30 particles with the Coulomb repulsion 1/r in a periodic 3D cell

30 identical classical particles lie in a periodic cell of volume 30, which is a 2 : 2 : 1 box. They and their images interact by v(r) = 1/r, in a uniform neutralizing background. Enclose e₀, the least value of the energy per particle e.

Bounds are rounded outwards (lower ones down, upper ones up). Gaps come from the printed bounds.

The edges are 3.915, 3.915, 1.957, and the wave exp(2πik·x) with indices (n₁ n₂ n₃) has k² = q/15.326, where q = n₁² + n₂² + 4n₃². Take Ewald's split v = s + w with s = erfc(√π r)/r, and let a hat denote the Fourier transform. Then e = b + ½ Σ s(r) + ½ Σ m ŵ(k). The first sum is over a particle's partners and images, averaged over particles, and the second over k ≠ 0, with m = |Σ exp(2πik·x)|²/900. The constant is b = [−ŝ(0) − w(0)]/2 = −1.5. Both sums are nonnegative, and a particle's own images give 4.74×10⁻⁷, so e₀ ≥ −1.5000.

A Bravais lattice fits if its reciprocal basis has integer indices with determinant ±30. The best found are:
basis | q | first three r (partners) | ½ Σ s | ½ Σ m ŵ | e, at most
(3 −2 −1) (1 1 2) (3 3 0) | 17, 18, 18 | 1.046 (2), 1.107 (2), 1.124 (4) | 0.0275 | 0.0306 | −1.4419
(1 0 2) (3 −2 −1) (0 4 −1) | 17, 17, 20 | 1.06 (2), 1.084 (4), 1.174 (4) | 0.0276 | 0.0308 | −1.4416
(0 0 2) (1 4 1) (4 1 1) | 16, 21, 21 | 1.076 (4), 1.107 (2), 1.124 (4) | 0.0277 | 0.0311 | −1.4412
(0 0 2) (1 4 0) (4 1 −1) | 16, 17, 21 | 1.076 (4), 1.107 (2), 1.117 (4) | 0.0281 | 0.0318 | −1.4401
The best of 304 numerical descents is lower by 0.0013. A particle's nearest partners average 0.67 at 1.08, 4.67 at 1.10–1.11, 4 at 1.12, 1.33 at 1.15 and 1.33 at 1.20, and its verified energy gives e₀ ≤ −1.4432.

Following Delsarte and Yudin, move a function g(x) = Σ g_k cos(2πk·x)/30 from the first sum to the second. Both stay nonnegative if g lies below s summed over images and g_k ≥ −ŵ(k), and the bound rises by [g₀ − g(0)]/2. Linear programs find g, and Taylor bounds on boxes prove the inequality. Gaps are relative to the 0.0568 between b and the upper bound. Unused waves have g_k = 0, so their ½ Σ m ŵ is dropped, which is listed for the best trial on the same scale. The relaxed (dual) optimum can give an unused wave an impossible m ≤ −0.002, and the first with k² < 5.5 is named.
q up to | waves | lower bound | gap | dropped | violated | seconds
5 | 30 | −1.4941 | 90% | 53% | m(1 1 1) = −0.37 | 0.2
10 | 78 | −1.4804 | 65% | 53% | m(2 2 1) = −0.38 | 0.4
18 | 168 | −1.4730 | 52% | 19% | m(3 0 2) = −0.12 | 1.0
37 | 470 | −1.4467 | 6.2% | under 0.1% | m(1 1 3) = −0.21 | 1.4
56 | 910 | −1.4455 | 4.0% | under 0.1% | m(7 2 1) = −0.021 | 3.0
74 | 1368 | −1.4455 | 4.0% | under 0.1% | m(3 2 4) = −0.028 | 4.6
So −1.4455 ≤ e₀ ≤ −1.4432.

Some waves of the best certificate, with m averaged over those related by symmetry (uncertified; 0 means zero within the solvers' tolerance):
indices | number | q | k | ŵ | ŵ + g_k | m, relaxed | m, trial
(1 0 0) | 4 | 1 | 0.255 | 3.97 | 4.00 | 0 | 0
(1 1 0) | 4 | 2 | 0.361 | 1.62 | 1.63 | 0 | 7×10⁻⁸
(0 0 1) | 2 | 4 | 0.511 | 0.537 | 0.530 | 0 | 0
(2 2 1) | 8 | 12 | 0.885 | 0.0347 | 0.0175 | 0 | 0
(3 0 1) | 8 | 13 | 0.921 | 0.0261 | 0.0103 | 0 | 0
(3 2 0) | 8 | 13 | 0.921 | 0.0261 | 0.0112 | 0 | 0
(3 1 1) | 16 | 14 | 0.956 | 0.0198 | 0.00575 | 0 | 0
(0 0 2) | 2 | 16 | 1.022 | 0.0115 | 0 | 0.36 | 0.24
(4 0 0) | 4 | 16 | 1.022 | 0.0115 | 0.00076 | 0 | 0
(1 0 2) | 8 | 17 | 1.053 | 0.00880 | 9.8×10⁻⁵ | 0 | 0
(3 2 1) | 16 | 17 | 1.053 | 0.00880 | 0 | 0.059 | 0.067
(4 1 0) | 8 | 17 | 1.053 | 0.00880 | 0 | 0.026 | 0
(1 1 2) | 8 | 18 | 1.084 | 0.00677 | 0.00013 | 0 | 0.19
(3 3 0) | 4 | 18 | 1.084 | 0.00677 | 0 | 0.17 | 0.50
(2 0 2) | 8 | 20 | 1.142 | 0.00404 | 0 | 0.050 | 0
(4 0 1) | 8 | 20 | 1.142 | 0.00404 | 0 | 0.13 | 0
(4 2 0) | 8 | 20 | 1.142 | 0.00404 | 0 | 0.13 | 0
(2 1 2) | 16 | 21 | 1.171 | 0.00314 | 0 | 0.13 | 0
(4 1 1) | 16 | 21 | 1.171 | 0.00314 | 0 | 0.27 | 0.37
(3 3 1) | 8 | 22 | 1.198 | 0.00244 | 0 | 0.20 | 0
(5 0 1) | 8 | 29 | 1.376 | 0.000441 | 0.00097 | 0 | 0.13
Over all waves, and from unrounded values, the trial's ½ Σ (ŵ + g_k) m is 38% of the gap, with 23% from (5 0 1), and its pairs' s − g is the rest.

The infinite bcc crystal has e = −1.4442. That lies within the enclosure, so no frustration is proved.